Searching for the best lower bound from a fixed number of operators: 8 electrons in 6 orbitals of CrO₄²⁻ with its Cr–O5 bond stretched to 3.50 Å

CrO₄²⁻, tetrahedral at the metal, with its Cr–O5 bond stretched from 1.65 to 3.50 Å. We keep 8 electrons in 6 localized RHF/def2-SVP orbitals, and freeze the other 50. Filled in the mean field: 1 = s(O5), 2 = d(Cr), 3 = px(O5), 4 = pz(O5). Empty: 5 = py(O5), 6 = d′(Cr).

Let a_p and b_p remove an up and a down electron from orbital p, and E_pq = a_p†a_q + b_p†b_q. Then H = Σ h_pq E_pq + ½ Σ (pq|rs) (E_pq E_rs − δ_qr E_ps) is defined by these rounded integrals, with h_pq = h_qp and (pq|rs) = (qp|rs) = (rs|pq). Any others are set to zero. That can drop small repulsion integrals, apart from their mean field, which we add to h. With that and the rounding, this H is only a model of the active space. Energies are in millihartree.
h11 = −4814, h22 = −1834, h33 = −4196, h44 = −4196, h55 = −3987, h66 = −1494, h12 = 32, h15 = −33, h25 = 445, h36 = −14
(11|11) = 786, (11|22) = 181, (11|33) = 762, (11|44) = 762, (11|55) = 712, (11|66) = 146, (22|22) = 685, (22|33) = 179, (22|44) = 179, (22|55) = 215, (22|66) = 616, (33|33) = 796, (33|44) = 716, (33|55) = 671, (33|66) = 146, (44|44) = 796, (44|55) = 671, (44|66) = 145, (55|55) = 700, (55|66) = 180, (66|66) = 637
(12|12) = 5, (13|13) = 155, (14|14) = 155, (15|15) = 142, (25|25) = 42, (26|26) = 18, (34|34) = 40, (35|35) = 37, (45|45) = 37, (56|56) = 2
(11|12) = −2, (11|15) = −5, (11|25) = −103, (11|36) = 3, (22|12) = 4, (22|15) = 19, (22|25) = 105, (33|12) = −3, (33|15) = 2, (33|25) = −96, (33|36) = 3, (44|12) = −3, (44|15) = 2, (44|25) = −96, (44|36) = 3, (55|12) = −4, (55|15) = 7, (55|25) = −94, (55|36) = 2, (66|12) = 4, (66|15) = 16, (66|25) = 97
(12|15) = −26, (12|25) = 2, (13|35) = 2, (14|45) = 2, (23|35) = −7, (24|45) = −7, (26|56) = 4

E₀ is the lowest energy of this finite-basis H for 8 electrons with total spin 0. ⟨H⟩ is linear in the moments γ_pq = ⟨E_pq⟩ and Γ(pq|rs) = ⟨E_pq E_rs⟩ − δ_qr γ_ps, the spin-free one- and two-electron reduced density matrices (RDMs). As H is real, we can take the state to be real, with γ_pq = γ_qp and Γ(pq|rs) = Γ(rs|pq) = Γ(qp|sr). Minimizing ⟨H⟩ over all values of the moments that meet a chosen set of necessary conditions is a semidefinite program, and gives a lower bound (the variational 2-RDM method, or bootstrap).

Our operators are the excitations E_pq, the triplet excitations M_pq = √6 b_p†a_q, the singlet pairs S_pq = b_q a_p + b_p a_q, the triplet pairs T_pq = √6 a_q a_p, the hole pairs S† and T†, and c_p = √2 a_p and c†. The square roots only clear fractions. Averaging a state over all directions of its spin leaves γ and Γ unchanged, so we always do so, for trial states too. Then γ and Γ determine the averages of our operators' products. Normal ordering gives
⟨E_pq†E_rs⟩ = δ_pr γ_qs + Γ(qp|rs)
⟨M_pq†M_rs⟩ = 3δ_pr γ_qs − Γ(qp|rs) − 2Γ(qs|rp)
⟨S_pq†S_rs⟩ = Γ(pr|qs) + Γ(ps|qr)
⟨T_pq†T_rs⟩ = Γ(pr|qs) − Γ(ps|qr)
For holes, add 2δ_pq w_rs + 2δ_rs w_pq − δ_ps w_rq − δ_rq w_ps to each Γ(pq|rs), where w = δ − γ.

The N-representability conditions that we impose are:
- Sum rules, two for the number of electrons and one for the total spin: Σ γ_pp = 8, Σ_r Γ(pq|rr) = 7γ_pq and Σ_r Γ(pr|rq) = −2γ_pq.
- Box bounds: 0 ≤ γ_pp ≤ 2, 0 ≤ Γ(pp|qq) ≤ 4, and any other γ is within ±1 and Γ within ±2.
- ⟨A†A⟩ ≥ 0 for each single operator A above.
- The square O†O has ⟨O†O⟩ ≥ 0 for every real combination O of the operators in a chosen basis, so that their moment matrix ⟨A†B⟩ is positive semidefinite. It has a block for each type of operator, and the constant 1 counts as type E. Complete blocks give the P (S, T), Q (S†, T†) and G (E, M) conditions.

This H is small enough to diagonalize, so we do that first. To make a trial state, we take the main kets of the exact lowest state, and optimize and round their amplitudes. This trial state, which we don't normalize, gives an upper bound. In its kets, pq creates the singlet pair a_p†b_q† + a_q†b_p†, and pp creates a_p†b_p†.
ψ = 10|11 25 36 44⟩ + 5|11 26 35 44⟩ − 4|11 22 36 44⟩
Its energy is U ≈ −16663.084. The orbitals hold 2.00, 1.10, 1.00, 2.00, 0.90 and 1.00 electrons. By the gap we mean U minus the lower bound, and by a gain or loss a rise or fall of the lower bound. We also solve with complete blocks beforehand, and use that bound and E₀ to judge our progress and decide when to stop.

We start with these operators in the basis:
Complete blocks: S, T
The bound is then −18563.

We may add 15 operators, and want the smallest gap. We first choose them greedily. At each step we look for single operators or small groups that would rule out the current minimizer, and shortlist them, mainly by cheap estimates that use ψ. We try each candidate by solving again, and keep the one that raises the bound most per operator. Those that we show or work through are picked afterwards: the winner, and a sample that favours large gains and violations. Choices are made before rounding, and ties or very near ties are broken arbitrarily. Gains, losses and computed bounds follow from the rounded gaps, so a very small gain or loss shows as zero. Moments, matrix entries, weights and other diagnostics are each rounded from unrounded values, so they can disagree in the last digits, or show as zero when small. Numbers are computed in floating point unless they are called proved. Proved bounds are rounded outwards, and the windows between them come from the printed numbers. By the minimizer we mean the optimal moments, taken near their analytic centre if they aren't unique.

In tables, O combines the new operators, and perhaps some already in the basis, so that its square has a negative average at the minimizer.

Steps 1 to 5, showing only what we keep:
step | gap | add | O | ⟨O†O⟩ | in ψ | gain
1 | 1900 | S22†, S25† | S22† + 0.9 S25† | −3.5 | 1.1 | 255
2 | 1645 | M15, M51 | M15 − 0.9 M51 | −7.0 | 2.7 | 83
3 | 1562 | S11†, S44† | S11† + S44† | −5.7 | 0 | 119
4 | 1443 | S33† | S11† + S33† | −7.9 | 0 | 226
5 | 1217 | S55† | S55† + 0.9 S25† | −2.1 | 2.8 | 33

The dual solution is a certificate: it writes ⟨H⟩ as the bound plus nonnegative terms, such as weighted squares. A term's slack is its value in ψ, so the slacks add up to the gap and show where the bound, or ψ, falls short. In a tight certificate, an operator's square can therefore have a large weight only if the operator nearly annihilates ψ. A certificate's split into squares isn't unique, so squares that we quote in different places can come from different splits.

Step 6. The gap is 1184. We try 39 candidates, and show 11.
Slack in each block or other part of the certificate, leaving out any that rounds to zero: box bounds 34, single operators 94, S 69, S† 76, T 911.
Terms with most slack, taking at most one from each block: the square of T26 + 0.22 T56 + … with weight 414 has 812.
(a) The minimizer has Γ(11|15) = 1.19 (0.00 in ψ; coefficient −10 in ⟨H⟩, counting every term with this moment), γ11 = 2, γ15 = −0.04, γ55 = 1.95, Γ(11|11) = 2, Γ(11|55) = 3.90 and Γ(15|51) = −1.95. For O = S11† − S15†,
⟨O†O⟩ = [4 − 4γ11 + 2Γ(11|11)] + [2 − γ11 − γ55 + Γ(11|55) + Γ(15|51)] − 2[2Γ(11|15) − 2γ15] = 0.00 + 0.00 − 4.92 = −4.92, against 0 in ψ.
Adding S15† gains 23.
(b) For O = M11 + M15,
⟨O†O⟩ = [3γ11 − 3Γ(11|11)] + [3γ55 − 2Γ(11|55) − Γ(15|51)] + 2[3γ15 − 3Γ(11|15)] = 0.00 + 0.00 − 7.38 = −7.38, against 0 in ψ.
Adding M11 gains 19.
(c) The minimizer has Γ(12|51) = 2 (0.36 in ψ; coefficient −52 in ⟨H⟩), γ22 = 1.04, γ25 = −0.18 and Γ(12|21) = −1.04. For O = E12 − E15,
⟨O†O⟩ = [γ22 + Γ(12|21)] + [γ55 + Γ(15|51)] − 2[γ25 + Γ(12|51)] = 0.00 + 0.00 − 3.64 = −3.64, against 0 in ψ.
Adding E12 and E15 gains 39.
Gains from other candidates: E15 and E22 → 42; E15 and E66 → 34; E21 and E51 → 37; E22 and E51 → 33; E44 and E66 → 1; T12† and T25† → 40; T13† and T16† → 1; T14† and T45† → 18.
We keep S15†, which puts a singlet pair into s(O5) and py(O5). Since S15† puts an electron into the nearly full s(O5), it nearly annihilates ψ, and its square averages to about 0 there. The new certificate has S15† in the square of S15† + 0.005 S55† + …, with weight 269, and its cross terms with S15† supply 5.8 of the coefficient 14 of Γ(15|55) in ⟨H⟩.

Step 7. The gap is 1161. We try 38 candidates, and show 6.
The off-diagonal moments that lower the minimizer's energy most, relative to ψ, are Γ(25|44) = 0.06 (−0.72 in ψ; coefficient −192 in ⟨H⟩), Γ(15|51) = −1.93 (−0.90 in ψ; coefficient 142 in ⟨H⟩), Γ(25|33) = 0.13 (−0.36 in ψ; coefficient −192 in ⟨H⟩) and Γ(12|51) = 2 (0.36 in ψ; coefficient −52 in ⟨H⟩).
The minimizer has Γ(12|51) = 2 (0.36 in ψ; coefficient −52 in ⟨H⟩) and γ55 = 1.93 (0.90 in ψ). For A = S12† and B = S15†,
⟨A†A⟩ = 2 − γ11 − γ22 + Γ(11|22) + Γ(12|21) = 0
⟨A†B⟩ = −γ25 + Γ(11|25) + Γ(12|51) = 1.45, ⟨B†B⟩ = 2 − γ11 − γ55 + Γ(11|55) + Γ(15|51) = 0
So O = A − B has ⟨O†O⟩ = −2.9, against 0 in ψ.
Adding S12† gains 34.
Other candidates:
add | O | ⟨O†O⟩ | in ψ | gain
E22, E51 | E51 + 0.7 E22 | −1.9 | 1.7 | 27
E44, E66 | E44 − E66 | −1.9 | 1.0 | 2
M11, M25 | M11 + 0.7 M25 | −3.2 | 0.22 | 57
M11, M52 | M11 + M52 | −6.3 | 1.0 | 58
T12†, T25† | T12† − T25† | −5.6 | 0.45 | 37
We keep S12†, which puts a singlet pair into s(O5) and d(Cr). Since S12† puts an electron into the nearly full s(O5), it nearly annihilates ψ, and its square averages to about 0 there. The new certificate has S12† in the square of S12† − 0.22 S15† + 0.09 S25† + …, with weight 81, and its cross terms with S12† supply −35 of the coefficient −206 of Γ(11|25) in ⟨H⟩.

Step 8. The gap is 1127. We try 20 candidates, and show 10.
(a) The minimizer has Γ(11|22) = 2.08 (2.19 in ψ) and Γ(13|26) = 0.19 (0.00 in ψ; coefficient 0 in ⟨H⟩). For A = S12† and B = S36†,
⟨A†A⟩ = 2 − γ11 − γ22 + Γ(11|22) + Γ(12|21) = 0.00
⟨A†B⟩ = Γ(13|26) + Γ(16|23) = 0.38, ⟨B†B⟩ = 2 − γ33 − γ66 + Γ(33|66) + Γ(36|63) = 1.79
So O = A − 0.2B has ⟨O†O⟩ = −0.080, against 0.062 in ψ.
Adding S36† gains 0.
(b) The minimizer has Γ(11|25) = −2 (−0.72 in ψ; coefficient −206 in ⟨H⟩), Γ(11|55) = 3.86 (1.81 in ψ), γ22 = 1.04, γ25 = −0.12, γ55 = 1.93, Γ(11|22) = 2.08, Γ(12|21) = −1.04, Γ(12|51) = 1.88 and Γ(15|51) = −1.93. For O = M12 − M15,
⟨O†O⟩ = [3γ22 − 2Γ(11|22) − Γ(12|21)] + [3γ55 − 2Γ(11|55) − Γ(15|51)] − 2[3γ25 − 2Γ(11|25) − Γ(12|51)] = 0.00 + 0.00 − 3.52 = −3.52, against 0 in ψ.
Adding M12 gains 35.
(c) The minimizer has γ55 = 1.93 (0.90 in ψ) and Γ(12|51) = 1.88 (0.36 in ψ; coefficient −52 in ⟨H⟩). For A = T12† and B = T15†,
⟨A†A⟩ = 6 − 3γ11 − 3γ22 + Γ(11|22) − Γ(12|21) = 0
⟨A†B⟩ = −3γ25 + Γ(11|25) − Γ(12|51) = −3.51, ⟨B†B⟩ = 6 − 3γ11 − 3γ55 + Γ(11|55) − Γ(15|51) = 0
So O = A + B has ⟨O†O⟩ = −7.0, against 0 in ψ.
Adding T12† and T15† gains 35.
Gains from other candidates: E44 and E66 → 1; M11 and M52 → 36; M21 → 14; M25 → 23; M33 → 0; M36 → 0; M52 → 16.
We keep M12, which moves an electron from d(Cr) to s(O5) and flips its spin. The new certificate has M12 in the square of M15 − 0.1 M12 − 0.04 M51, with weight 113.

Steps 9 and 10, showing only what we keep:
step | gap | add | O | ⟨O†O⟩ | in ψ | gain
9 | 1092 | M22 | M15 + 0.4 M22 | −0.72 | 0.43 | 36
10 | 1056 | E15, E66 | E15 + 0.8 E66 | −2.5 | 0.64 | 44

With 14 operators added, the bound is −17675 and the gap is 1012. The search takes one more step, which we undo because it gains little per operator. From now on we allow only 14 operators, instead of 15.

Later choices can make earlier ones redundant, so we next try swaps. We take out each of the added operators in turn, try up to 20 likely others in its place, and list the best of them. For up to seven rounds we make the best swap, unless it gains very little. After the first round, a table may show only the best swap and a random sample of the others.

Swap 1. The gap is 1012.
take out | gap without it | put in | gap then
E15 | 1056 | E51 | 1026
E66 | 1056 | M52 | 1049
M12 | 1057 | E12 | 1016
M15 | 1084 | E12 | 1047
M22 | 1057 | E22 | 1030
M51 | 1014 | E22 | 1009
S11† | 1329 | M52 | 1306
S12† | 1126 | E12 | 1073
S15† | 1088 | E12 | 1040
S22† | 1371 | M21 | 1355
S25† | 1368 | M21 | 1332
S33† | 1303 | E22 | 1296
S44† | 1301 | E55 | 1292
S55† | 1069 | M52 | 1061
These swaps would gain very little, if anything, so we stop.

A greedy search favours the blocks that it has already opened. So for each block that lacks more than 6 operators at the start, we also try filling it first, and using the others only once it stops gaining. In both stages we undo any last steps that gain little per operator. These are the operators picked, with the gap after each:
Block E first: E15 and E51 → 1793; E22, E33, E44 and E66 → 1523; E25 → 1193; the constant → 751; E52 → 642; E13 and E31 → 524; E14 and E41 → 305; E21 → 217.1.
Block M first: M15 and M51 → 1793; M12 → 1741; M52 → 1704; M13 and M31 → 1651; M14 and M41 → 1543; M21 → 1482; T26† and T56† → 1239; M11 → 1167; T16† → 1130; M22 → 1108.
Block S† first: S22† and S25† → 1645; S11† → 1612; S55† → 1533; S33† → 1435; S44† → 1184; S15† → 1161; S12† → 1127; E12 and E52 → 1085; E15 and E66 → 1012; the constant → 963; E22 → 229.0.
Block T† first: T26† and T56† → 1648; T16† → 1615; E12, E15 and E51 → 1490; E22 → 1442; S11† and S44† → 1346; S33† → 1103; S55† → 1057; E33, E44 and E55 → 987.
We also try a beam search, with a tighter shortlist. It extends each basis by only its most promising candidates, and keeps the best four such bases of each size, counting those with equal gaps as one. It picks these, with the gap after each: S22† and S25† → 1645; S33† → 1637; S11† and S55† → 1435; S44† → 1184; E15 and E22 → 1143; E12 → 1103; E66 → 1067; the constant → 565; E25 → 204.2; E52 → 137.0; E55 → 92.0.

We can also work downwards, by completing blocks and then repeatedly dropping the new operators that the certificate needs least, until few enough are left:
blocks completed | new operators | gap with them all | left after pruning | gap
E | 37 | 143.1 | 1, E13, E14, E15, E21, E22, E25, E31, E41, E45, E51, E52, E55, E66 | 198.1
all | 121 | 39.0 | 1, E22, E25, E52, E55, E66, S11†, S15†, S25†, S33†, S44†, S55†, T12†, T25† | 178.5
We also try completing block M, block S† or block T†, but even that doesn't beat the greedy choice, so we don't prune them.

The best choice that we kept is the constant, E12, E15, E22, E25, E52, E55, E66, S11†, S22†, S25†, S33†, S44† and S55†, with a gap of 92.0 against the greedy 1012. It has 8 operators in common with the greedy choice.

Completing every block, which gives all of P, Q and G, would leave a gap of 39.0. Adding the T1 and T2 conditions as well, ⟨O†O + OO†⟩ ≥ 0 for every cubic O, would leave 31.9.

The sum-of-squares certificate for the conditions that we chose, rounded to rational numbers and verified in exact arithmetic, proves E₀ ≥ −16755.2. These are some of its main squares:
weight | operator | slack
519 | E22 + 0.91 E66 + 0.28 E25 − 1.76 + … | 27
170 | S11† + 0.23 S33† + 0.23 S44† + 0.21 S55† + … | 0.3
59 | S26 + 0.21 S56 + … | 0.3
59 | S66 + 0.08 S22 + 0.03 S25 + … | 0.03
2.5 | S45 + 0.85 S14 + 0.61 S24 | 6
2.0 | S55† + 0.43 S33† + 0.42 S44† − 0.35 S25† | 0.1
To see why E66 and the constant go together, note that E66|11 25 36 44⟩ = |11 25 36 44⟩. So this ket of ψ is annihilated by E66 − 1. Its square averages to 0 in ψ, against 1.0 for E66 alone.
Note that S55†|11 22 36 44⟩ = −S25†|11 25 36 44⟩. These kets have amplitudes −4 and 10 in ψ, so they cancel in S55† − 0.4 S25†. Its square averages to 0.024 in ψ, against 0.39 for S55† alone.

With the trial state, we have proved −16755.2 ≤ E₀ ≤ −16663.0, a window of 92.2. Our earlier diagonalization gave E₀ ≈ −16667.4, so the lower bound is off by 87.8 and the upper by 4.4.